Free energy of a mixed-spin Heisenberg cluster of five sites

Quantum spins a, b, c, d of size 3/2 and e of size 5/2 have H = ΣJ S·S′ = −(a·b + c·d) + a·e + b·e + c·e + d·e. With ħ and Boltzmann's constant 1, bound F = −T ln Z at T = 4.

Bounds are rounded outwards (lower ones down, upper ones up), and the gaps between them come from the printed numbers.

There are 4⁴ × 6 = 1536 states. With X = S(S + 1) = 15/4 and 35/4, the means mₙ of Hⁿ over them are m₁ = 0, m₂ = ΣJ²XX′/3 = (2×(15/4)² + 4×(15/4)×(35/4))/3 = 425/8 and, with two triangles, abe and cde, m₃ = (2/3)ΣΠ(JX) − ΣJ³XX′/6 = (2/3)(−2×7875/64) − (825/8)/6 = −725/4. Exact integer traces give the next ones as 240605/32, −290725/4, 227026535/128, −434355915/16.

Adding angular momenta, −a·b ≥ −9/4, e·(a + b + c + d) ≥ −35/2 and −c·d ≥ −9/4, so H ≥ −22. Likewise −a·b ≤ 15/4, e·(a + b + c + d) ≤ 15 and −c·d ≤ 15/4, so H ≤ 45/2.

Z/1536 is the mean over the spectrum of φ(x) = exp(−(1/4)x), whose derivatives alternate in sign. A Gauss, Radau or Lobatto rule replaces the spectrum by a few weighted nodes with the same first K moments. It fixes none, one or both of those two ends as nodes, and the others are the roots of an orthogonal polynomial. By Hermite's remainder it overestimates Z if it has a node at −22, and otherwise underestimates it.
K = 2: Radau gives (425/4297) φ(−22) + 0.9011 φ(425/176) ≈ 24.202 + 0.493, so F ≥ −42.175.
   Radau gives (162/179) φ(−85/36) + (17/179) φ(45/2) ≈ 1.633 + 0.0003, so F ≤ −31.310.
K = 3: Lobatto gives 0.063711 φ(−22) + 0.89265 φ(95/202) + 0.043637 φ(45/2) ≈ 15.59 + 0.79 + 0.0002, so F ≥ −40.533.
   Gauss, from the roots of 136x² + 464x − 7225, gives 0.38606 φ(−9.1915) + 0.6139 φ(5.780) ≈ 3.8425 + 0.1447, so F ≤ −34.880.
K = 4: Radau, from the roots of 967820x² − 1291776x − 40322575, gives 0.02430 φ(−22) + 0.4968 φ(−5.822) + 0.4789 φ(7.156) ≈ 5.946 + 2.130 + 0.080, so F ≥ −37.743.
   Radau, from the roots of 70x² + 467x − 3180, gives 0.29356 φ(−10.856) + 0.6938 φ(4.185) + 0.01260 φ(45/2) ≈ 4.430 + 0.244 + 5×10⁻⁵, so F ≤ −35.515.
K = 5: Lobatto, from the roots of x² + 1.187x − 42.85, gives 0.018918 φ(−22) + 0.4208 φ(−7.166) + 0.5553 φ(5.979) + 0.004946 φ(45/2) ≈ 4.629 + 2.524 + 0.125 + 2×10⁻⁵, so F ≥ −37.288.
   Gauss, from the roots of x³ + 9.170485x² − 110.2448x − 305.9320, gives 0.1102076 φ(−15.12276) + 0.5359 φ(−2.417) + 0.3539 φ(8.369) ≈ 4.8322 + 0.9806 + 0.0437, so F ≤ −36.417.
K = 6: Radau, from the roots of x³ + 2.0531x² − 100.75x − 9.3997, gives 0.010954 φ(−22) + 0.20214 φ(−11.074) + 0.50965 φ(−0.09313) + 0.27726 φ(9.114) ≈ 2.680 + 3.221 + 0.522 + 0.028, so F ≥ −36.805.
   Radau, from the roots of x³ + 12.4431x² − 88.4118x − 454.602, gives 0.08294639 φ(−16.17187) + 0.49350 φ(−3.7558) + 0.42190 φ(7.4846) + 0.001652 φ(45/2) ≈ 4.7275 + 1.2620 + 0.0650 + 6×10⁻⁶, so F ≤ −36.550.

Twenty traces took 0.9 s. Gaps are relative to −T ln 1536 − F, which is 7.37 at the last row's midpoint, and K = 11 is skipped.
K | F ≥ | F ≤ | gap
6 | −36.805 | −36.550 | 3.5%
7 | −36.758 | −36.688 | 0.95%
8 | −36.720 | −36.702 | 0.24%
9 | −36.7172 | −36.7140 | 0.043%
10 | −36.71555 | −36.71485 | 0.0095%
12 | −36.715394 | −36.715374 | 0.00027%
13 | −36.7153910 | −36.7153888 | 3.0×10⁻⁵%
For the lower bound at K = 6, the bond-by-bond floor −51/2 gives −36.928.

The susceptibility has χT = tr M²e^(−H/T)/Z, with M = ΣSᶻ. The same rules bound that trace, on the spectrum weighted by M², and it is divided by the opposite bound on Z. The mean of M² over all states is ΣX/3 = 95/12, that of M²H is (2/9)ΣJXX′ = 275/12, and higher powers of H give 42175/96, 6955/6, 20427475/384, −25792945/192. With K = 12:
T | F ≥ | F ≤ | χT ≥ | χT ≤
16 | −119.157 | −119.156 | 6.565 | 6.566
8 | −62.366 | −62.365 | 5.532 | 5.533
4 | −36.716 | −36.715 | 4.686 | 4.687
2 | −27.190 | −27.184 | 4.82 | 4.86
1 | −24.19 | −24.07 | 4.58 | 5.67